Ising model on the hyperoctagon lattice, with J₁, J₂, Y and h

The infinite hyperoctagon lattice has sites (1,0,−1), (0,0,0), (−1,1,0), (0,−1,1), repeated with periods (2,2,2), (2,−2,2) and (−2,2,2), with metric R² = x² + y² + z². Each site has a spin σ = ±1, and H = Σ J σᵢσⱼ + Σ Y σᵢσⱼσₖσₗ − Σ h σᵢ, counting each pair once, with couplings labelled by symmetry class. Y acts on every image of the centred triangle (1,0,−1), (0,0,0), (−1,1,0), (0,−1,1) (1 per site).

class | R² | example | pairs per site
1 | 2 | (0,0,0) to (−1,1,0) | 3/2
2 | 6 | (2,1,−1) to (0,0,0) | 3

Bound the ground-state energy per site, E₀, for (J₁, J₂, Y, h) = (3, 3, −1, 11), (−8, 2, 1, 1) and (6, 1, −1, 12).

With spatial averages M = ⟨σ⟩, C = ⟨σᵢσⱼ⟩ and U = ⟨σᵢσⱼσₖσₗ⟩, the energy per site is E = (3/2)J₁C₁ + 3J₂C₂ + YU − hM. An inequality that holds in every state of a small cluster can be averaged over all the cluster's symmetry images. That makes it a linear constraint on these moments in any configuration, periodic or not. Below, a, b, c, … are the values on a cluster's sites, in order, and brackets give the classes of their pairs. Each step adds a constraint that the last optimum violates, and minimizes E again. The steps were picked from a wider search, with the final certificate known.

For (3, 3, −1, 11), E = −11M + (9/2)C₁ + 9C₂ − U. Term by term, E ≥ −51/2 at the moments (M, C₁, C₂, U) = (1, −1, −1, 1).
On the pair a (2,1,−1), b (0,0,0) [in class 2], L₁ = ⟨(1−a)(1−b)⟩ = 1 − 2M + C₂ ≥ 0. It was −2 at the last optimum; now linear programming gives E ≥ −29/2 at (0, −1, −1, 1).
On the equilateral triangle a (1,0,−1), b (−1,1,0), c (0,−1,1) [all pairs in class 2], ⟨(a+b+c)²⟩ = 3 + 6C₂ ≥ 1, as the sum is odd, so L₂ = 1 + 3C₂ ≥ 0. It was −2; now E ≥ −73/6 at (1/3, −1, −1/3, 1).
On (0,0,0), (−1,1,0) [in class 1], L₃ = ⟨(1−a)(1−b)⟩ = 1 − 2M + C₁ ≥ 0. It was −2/3; now E ≥ −55/6 at (1/3, −1/3, −1/3, 1).
On the centred triangle a (1,0,−1), b (0,0,0), c (−1,1,0), d (0,−1,1) [ab, bc, bd in class 1; ac, ad, cd in 2], ⟨(a+b+c+d−1)²⟩ = 5 − 8M + 6C₁ + 6C₂ ≥ 1, so L₄ = 2 − 4M + 3C₁ + 3C₂ ≥ 0. It was −4/3; now E ≥ −43/6 at (1/3, 1/9, −1/3, 1).
On the centred triangle a (1,0,−1), b (0,0,0), c (−1,1,0), d (0,−1,1), add these lines, whose means follow the arrows:
  −2(a + b + c + d) → −8M
  ab + bc + bd → 3C₁
  ac + ad + cd → 3C₂
  −abcd → −U
Over 2⁴ states the least sum is −3, so L₅ = 3 − 8M + 3C₁ + 3C₂ − U ≥ 0. It was −4/3; now E ≥ −35/6 at (1/3, 1/9, −1/3, −1/3).
The certificate is E + 35/6 = (1/2)L₁ + (4/3)L₂ + (1/2)L₄ + L₅, in which no term is negative. From above, a search of periodic cells suggests σ = −1 only where z ≡ 0 mod 3 (12-site cell). Per cell 8 of 18 and 24 of 36 pairs are antiparallel, which matches the optimum, so E₀ = −35/6.
Relative to the ordering energy (a uniformly random configuration’s energy minus this one’s), 35/6, the gap went 337%, 149%, 109%, 57%, 23%, 0, and dropping one constraint reopens it to 2.9% (L₁), 46% (L₂), 11% (L₄) or 23% (L₅). For general couplings the multipliers are (4Y + h − 2J₁)/2 on L₁, (6J₂ − J₁ − 4Y − h)/6 on L₂, (J₁ + 2Y)/2 on L₄ and −Y on L₅. Varying J₂ alone, the proof holds for J₂ ≥ 5/3. Below 5/3 the structure is beaten by σ = −1 only where x + z ≡ 3 mod 4 (4-site cell), with moments (1/2, 0, 0, −1).

For (−8, 2, 1, 1), E = −M − 12C₁ + 6C₂ + U. With L₁ to L₅, E ≥ −46/3 at (1/3, 1, −1/3, −1).
On (1,0,−1), (0,0,0), (−1,1,0) [ab, bc in 1; ac in 2], (a−b+c)² ≥ 1 gives L₆ = 1 − 2C₁ + C₂ ≥ 0. It was −4/3; now E ≥ −8 at (1, 1, 1, −1).
On the sites of L₅, add:
  −(ab + bc + bd) → −3C₁
  −(ac + ad + cd) → −3C₂
  3abcd → 3U
Over 2⁴ states the least sum is −3, so L₇ = 1 − C₁ − C₂ + U ≥ 0. It was −2; now E ≥ −22/3 at (1/3, 1/3, −1/3, −1).
On the sites of L₄, ⟨(a−b+c+d−1)²⟩ = 5 − 4M − 6C₁ + 6C₂ ≥ 1, so L₈ = 2 − 2M − 3C₁ + 3C₂ ≥ 0. It was −2/3; now E ≥ −7 at (0, 1/3, −1/3, −1).
The certificate is E + 7 = 5L₆ + (1/2)L₇ + (1/2)L₈ + (1/2)(1 + U). Take σ = −1 only where x ≡ 0, 3 mod 4 (8-site cell). Per cell 4 of 12 and 16 of 24 pairs are antiparallel, which matches the optimum, so E₀ = −7.
Relative to the ordering energy, 7, the gap went 119%, 14%, 4.8%, 0, and dropping one constraint reopens it to 90% (L₆), 14% (L₇) or 4.8% (L₈). As M = L₆ − (1/2)L₇ − (1/2)L₈ + (1/2)(1 + U), any configuration within ε of E₀ has −ε ≤ M ≤ ε.

For (6, 1, −1, 12), E = −12M + 9C₁ + 3C₂ − U. With L₁ to L₈, E ≥ −9 at (0, −1, 1/3, 1).
On the sites of L₆, (a+b+c)² ≥ 1 gives L₉ = 1 + 2C₁ + C₂ ≥ 0. It was −2/3; now E ≥ −55/7 at (1/7, −5/7, 3/7, 1).
On the sites of L₅, add:
  ab + bc + bd → 3C₁
  −(ac + ad + cd) → −3C₂
  −3abcd → −3U
Over 2⁴ states the least sum is −3, so L₁₀ = 1 + C₁ − C₂ − U ≥ 0. It was −8/7; now E ≥ −37/5 at (1/5, −3/5, 1/5, 1/5).
On a cluster of 18 sites, optimized weights (not listed), checked on all 2¹⁸ states, give L₁₁ = 31 − 36M + 45C₁ + 17C₂ − 5U ≥ 0. It was −4/5; now E ≥ −241/33 at (7/33, −19/33, 7/33, 7/33).
The certificate is E + 241/33 = (82/33)L₃ + (1/3)L₅ + (2/33)L₁₀ + (4/33)L₁₁. Take σ = −1 only at (0,0,−4), (3,1,−4), (1,−1,−2), (2,2,−2), (5,3,−2), (5,0,−1), (−2,1,−1), (1,4,−1), (−2,5,−1), (−8,0,0), (−4,0,0), (0,0,0), (3,1,0), (7,1,0), (0,−5,1), (3,−2,1), (−4,3,1), (0,3,1), (−1,6,1), (3,6,1), (1,−1,2), (5,−1,2), (−6,2,2), (−2,2,2), (2,2,2), (1,7,2), (2,−3,3), (−3,0,3), (6,1,3), (−2,5,3), (0,−4,4), (0,0,4), (3,1,4), (−1,−2,5), (−1,2,5), (2,−2,6), (2,2,6), (1,0,7), (0,3,9), with periods (4,4,4), (8,0,−8), (0,8,−8) (96-site cell). Per cell 117 of 144 and 106 of 288 pairs are antiparallel, and the moments are (3/16, −5/8, 19/72, 1/12), so −241/33 ≤ E₀ ≤ −43/6. The gap, (1/3)·(1/3) + (2/33)·(1/36) + (4/33)·(7/36) = 3/22, comes from L₅ = 1/3, L₁₀ = 1/36 and L₁₁ = 7/36. The search did not close it.
Relative to the ordering energy, 43/6, the gap went 26%, 9.6%, 3.3%, 1.9%, and dropping one constraint widens it to 31% (L₃), 2.7% (L₅), 2.8% (L₁₀) or 3.3% (L₁₁). The simpler choice of σ = −1 only where 3x + 2y − z ≡ 0, 1 mod 8 (8-site cell) has moments (1/4, −1/2, 1/6, 0), so the certificate's nonzero terms are L₁₀ = 1/3 and L₁₁ = 7/3, and it lies (2/33)·(1/3) + (4/33)·(7/3) = 10/33 above the lower bound.

The searches whose results were kept took 3 s.